Two-mode Rabi model with a Kerr term: lowest level of a sector

A doublet (σz = ±1, σ₊ = σ₋† = |↑⟩⟨↓|) couples to untruncated oscillators a and b. In units of a's quantum,
H = a†a + b†b + 1.5σz + 0.25a†²a² + 0.6(ab + a†b†)(σ₊ + σ₋).
Enclose the lowest energy E among the states that H connects to |0,0,↑⟩ (no quanta in a, none in b).

Bounds are rounded outwards (lower ones down, upper ones up). Gaps, misses and percentage errors come from the printed numbers.

abσ₋ annihilates |0,0,↑⟩, and a†b†σ₋ and a†b†σ₊ alternately generate |0,0,↑⟩, |1,1,↓⟩, |2,2,↑⟩, |3,3,↓⟩, |4,4,↑⟩, …. In this chain d(n) = ⟨n|H|n⟩ and β(n) = ⟨n−1|H|n⟩², counting sites from 0.
|2j,2j,↑⟩: d(2j) = 2j + 2j + 1.5 + 0.25(2j)(2j−1) = j² + 3.5j + 1.5, β(2j) = 0.36(2j)².
|2j+1,2j+1,↓⟩: d(2j+1) = (2j+1) + (2j+1) − 1.5 + 0.25(2j+1)(2j) = j² + 4.5j + 0.5, β(2j+1) = 0.36(2j+1)².
Thus d = 1.5, 0.5, 6, 6, 12.5, 13.5, 21, 23, … and β = 0, 0.36, 1.44, 3.24, 5.76, 9, 12.96, 17.64, ….

For any weight q > 0, a link can lower the energy by at most qψ(n)² + (β/q)ψ(n−1)², by a completed square. So H ≥ diag R, with R(n) = d(n) − q(n) − β(n+1)/q(n+1) and q(0) = 0. The weights q(2j) = 1.6(2j) and q(2j+1) = 0.4(2j+1) give
R(2j) = j² + 3.5j + 1.5 − 1.6(2j) − 0.9(2j+1) = j² − 1.5j + 0.6,
R(2j+1) = j² + 4.5j + 0.5 − 0.4(2j+1) − 0.225(2j+2) = j² + 3.25j − 0.35.
So R = 0.6, −0.35, 0.1, 3.9, 1.6, … and E ≥ R(1) = −0.35.

Now keep sites 0 to 4 exact. For the tail, q(2j) = 1.6(2j) and q(2j+1) = 1.6(2j+1) give
R(2j) = j² + 3.5j + 1.5 − 1.6(2j) − 0.225(2j+1) = j² − 0.15j + 1.275,
R(2j+1) = j² + 4.5j + 0.5 − 1.6(2j+1) − 0.225(2j+2) = j² + 0.85j − 1.55.
Beyond site 4, R(n) ≥ R(5) = 4.15 ≥ x = −0.006, so there the pivots of H − x, eliminated inwards by p(n) = d(n) − x − β(n+1)/p(n+1), are at least q(n). From q(5) = 8, rounding down:
p(4): 12.506 − 9/8 → 11.381
p(3): 6.006 − 5.76/11.381 → 5.499
p(2): 6.006 − 3.24/5.499 → 5.416
p(1): 0.506 − 1.44/5.416 → 0.24
p(0): 1.506 − 0.36/0.24 → 0.006
All are positive, so E ≥ −0.006. The state ψ = (20, −50, 11, −4, 1) has Σψ² = 3038 and Σdψ² = 600 + 1250 + 726 + 96 + 12.5 = 2684.5, and the links subtract 2(1000√0.36 + 550√1.44 + 44√3.24 + 4√5.76) ≥ 2697.6, so ⟨H⟩ ≤ (2684.5 − 2697.6)/3038 ≤ −0.004.

The coupling lowers the level by S = d(1) − E ≈ 0.505. Each row is a separate certificate, whose pivots keep more digits than the worked ones.
last site kept | lower (pivots) | upper (chain cut there) | gap/S | time
1 | −0.17 | 0.22 | 0.77 | 3 ms
2 | −0.009 | 0.017 | 0.051 | 3 ms
3 | −0.0070 | −0.0030 | 0.0079 | 4 ms
4 | −0.00508 | −0.00488 | 4.0e-4 | 5 ms
6 | −0.00499734 | −0.00499685 | 9.7e-7 | 5 ms
7 | −0.004997098 | −0.004997077 | 4.2e-8 | 6 ms

The bound −0.35 misses by 68% of S, of which 47% is ⟨R⟩ − R(1) and 53% the dropped squares. Uncertified, ⟨a†a⟩ ≈ 0.919, ⟨b†b⟩ ≈ 0.919 and ⟨σz⟩ ≈ −0.657.

Second-order perturbation theory about site 1 gives 0.5 − 0.36/1 − 1.44/5.5 ≈ −0.122, which is too low by 23% of S. Without the even links (rotating-wave approximation) the lowest level is in the pair |0,0,↑⟩, |1,1,↓⟩, at 1 − √(0.5² + 0.36) ≈ 0.2190, which is too high by 44% of S.

With the couplings scaled by λ, new round weights, and the miss and S taken from each row's upper bound:
λ | bound from the least R | E | its miss/S
0.25 | 0.4400 | [0.4619, 0.4620] | 58%
0.5 | 0.2800 | [0.3558, 0.3559] | 53%
1.5 | −1.150 | [−0.527, −0.526] | 61%
2 | −2.140 | [−1.248, −1.247] | 51%
3 | −5.60 | [−4.07, −4.06] | 34%